When does the well r e^(−r) − r e^(−4r) first bind in the s wave? Pointwise and averaged bounds

Take H = −∇² − g v(r) (ħ = 1, mass ½) in the continuum in three dimensions, with v(r) = r e^(−r) − r e^(−4r). Bound states with ℓ = 0 appear at g = g₁, g₂, …. Write the radial function at zero energy as f/r, and bound g₁ by iterating from f₀ = 1. Compare the start 1 − e^(−r), and the case of v multiplied by e^(−r).

Bounds are rounded outwards (lower ones down, upper ones up), and Temple's parameter ρ is rounded down. Errors and gaps come from the printed numbers.

Let h = Gf be the bounded solution of −h″ = v f with h(0) = 0. G has a positive kernel and eigenvalues 1/gⱼ, so g₁ lies between the extremes of f/Gf for any positive f (Collatz–Wielandt). Put fₙ₊₁ = Gfₙ.

v f₀ = r e^(−r) − r e^(−4r)
f₁ = 63/32 − (2 + r)e^(−r) + (1/32 + r/16)e^(−4r)
f₀/f₁ has its minimum 1/(63/32) = 32/63 ≈ 0.50794 at r = ∞, and diverges at r = 0.
v f₁ = 63r e^(−r)/32 − (2r + r²)e^(−2r) − 63r e^(−4r)/32 + (65r/32 + 17r²/16)e^(−5r) − (r/32 + r²/16)e^(−8r)
f₂ = 62330121/20480000 − (63/16 + 63r/32)e^(−r) + (7/8 + r + r²/4)e^(−2r) + (63/1024 + 63r/512)e^(−4r) − (427/10000 + 461r/4000 + 17r²/400)e^(−5r) + (7/32768 + r/1024 + r²/1024)e^(−8r)
f₁/f₂ has its minimum (63/32)/(62330121/20480000) = 640000/989367 ≈ 0.64688 at r = ∞, and has its maximum, from the slopes, (15/16)/(610929/512000) = 160000/203643 ≈ 0.78569 at r = 0. Then f₃ and f₄ are found in the same way, but not written out.

G is symmetric, so aᵢ₊ⱼ = ∫₀^∞ v fᵢ fⱼ dr depends only on i + j, and each aₖ/aₖ₊₁ is a Rayleigh quotient above g₁.
a₀ = 1 − 1/16 = 15/16 = 0.9375
a₁ = 63/32 − 1/2 − 1/4 − 63/512 + 13/160 + 17/1000 − 1/2048 − 1/4096 = 610929/512000 ≈ 1.193221, a₀/a₁ = 160000/203643 ≈ 0.7856887
a₂ ≈ 1.722200, a₁/a₂ ≈ 0.6928468
a₃ ≈ 2.518927, a₂/a₃ ≈ 0.6837038
a₄ ≈ 3.690994, a₃/a₄ ≈ 0.6824522

Temple's inequality needs a number ρ ≤ g₂. Here Tr G = ∫ r v dr = 63/32 = 1.96875, so g₁ ≤ a₁/a₂ ≤ 0.6929 gives g₂ ≥ 1/(63/32 − 1/0.6929) ≥ 1.9. With ρ = 1.9, g₁ ≥ (ρaₖ₊₁ − aₖ)/(ρaₖ₊₂ − aₖ₊₁) if the numerator is positive, and k = 0 gives about 1.32962/2.07896. The row for fₙ gives the extremes of fₙ₋₁/fₙ, and then Temple's lower and Rayleigh's upper bound from the unrounded moments up to a₂ₙ, each pair with its relative gap.

iterate | least ratio | greatest | gap/g₁ | Temple | Rayleigh | gap/g₁
f₁ | 0.507 | none | open | 0.639 | 0.693 | 7.9%
f₂ | 0.646 | 0.786 | 21% | 0.68175 | 0.68246 | 0.10%
f₃ | 0.6760 | 0.693 | 2.5% | 0.682222 | 0.6822384 | 0.0024%
f₄ | 0.6812 | 0.6838 | 0.38% | 0.68223294 | 0.68223332 | 0.000056%

A validated node count gives 0.682233194 < g₁ < 0.682233195, and g₂ ≈ 4.421. Measured from the middle of that interval, the last step divided the least ratio's error by 6.0 and Rayleigh's by 41. Knowing g₂ ≥ 4.42 would raise Temple's bound at f₂ to 0.6822236, and cut its error from 0.071% to 0.0014%.

Starting instead from f₀ = 1 − e^(−r):
v f₀ = r e^(−r) − r e^(−2r) − r e^(−4r) + r e^(−5r)
f₁ = 6939/4000 − (2 + r)e^(−r) + (1/4 + r/4)e^(−2r) + (1/32 + r/16)e^(−4r) − (2/125 + r/25)e^(−5r)
f₀/f₁ has its minimum 1/(6939/4000) = 4000/6939 ≈ 0.57645 at r = ∞, and has its maximum, from the slopes, 1/(291/400) = 400/291 ≈ 1.3746 at r = 0. Then f₂ is found in the same way, but not written out.
a₀ = 1 − 1/2 + 1/9 − 1/16 + 2/25 − 1/36 = 721/1200 ≈ 0.6008333
a₁ ≈ 0.86011172, a₀/a₁ ≈ 0.6985527
a₂ ≈ 1.2564983, a₁/a₂ ≈ 0.6845307
So a₁/a₂ gives g₁ ≤ 0.6846, an error of 0.35% instead of 1.6%, and f₁/f₂ lies between 0.663 and 0.721, a gap of 8.5% instead of 21%.

For v multiplied by e^(−r), from f₀ = 1:
v f₀ = r e^(−2r) − r e^(−5r)
f₁ = 117/500 − (1/4 + r/4)e^(−2r) + (2/125 + r/25)e^(−5r)
f₀/f₁ has its minimum 1/(117/500) = 500/117 ≈ 4.2735 at r = ∞, and diverges at r = 0.
v f₁ = 117r e^(−2r)/500 − (r/4 + r²/4)e^(−4r) − 117r e^(−5r)/500 + (133r/500 + 29r²/100)e^(−7r) − (2r/125 + r²/25)e^(−10r)
f₂ = 33271209/768320000 − (117/2000 + 117r/2000)e^(−2r) + (7/512 + r/32 + r²/64)e^(−4r) + (117/31250 + 117r/12500)e^(−5r) − (683/300125 + 1511r/171500 + 29r²/4900)e^(−7r) + (7/125000 + r/3125 + r²/2500)e^(−10r)
f₁/f₂ has its minimum (117/500)/(33271209/768320000) = 19976320/3696801 ≈ 5.4037 at r = ∞, and has its maximum, from the slopes, (21/100)/(894051/27440000) = 1920800/298017 ≈ 6.4453 at r = 0.
a₀ = 1/4 − 1/25 = 21/100 = 0.21
a₁ = 117/2000 − 1/64 − 1/128 − 117/12500 + 19/3500 + 29/17150 − 1/6250 − 1/12500 = 894051/27440000 ≈ 0.03258203, a₀/a₁ = 1920800/298017 ≈ 6.445270
a₂ ≈ 0.0056623191, a₁/a₂ ≈ 5.754185
a₃ ≈ 0.00099546597, a₂/a₃ ≈ 5.688109
a₄ ≈ 0.00017527745, a₃/a₄ ≈ 5.679373
Tr G = 117/500 = 0.234 and g₁ ≤ a₁/a₂ ≤ 5.755 allow ρ = 16.6. Temple's quotient at f₂ is about 0.0108624/0.00191414, so the moments give 5.6748 ≤ g₁ ≤ 5.6794, while f₁/f₂ lies between 5.40 and 6.45. These gaps are 0.081% and 18% of the node count's g₁ ≈ 5.678.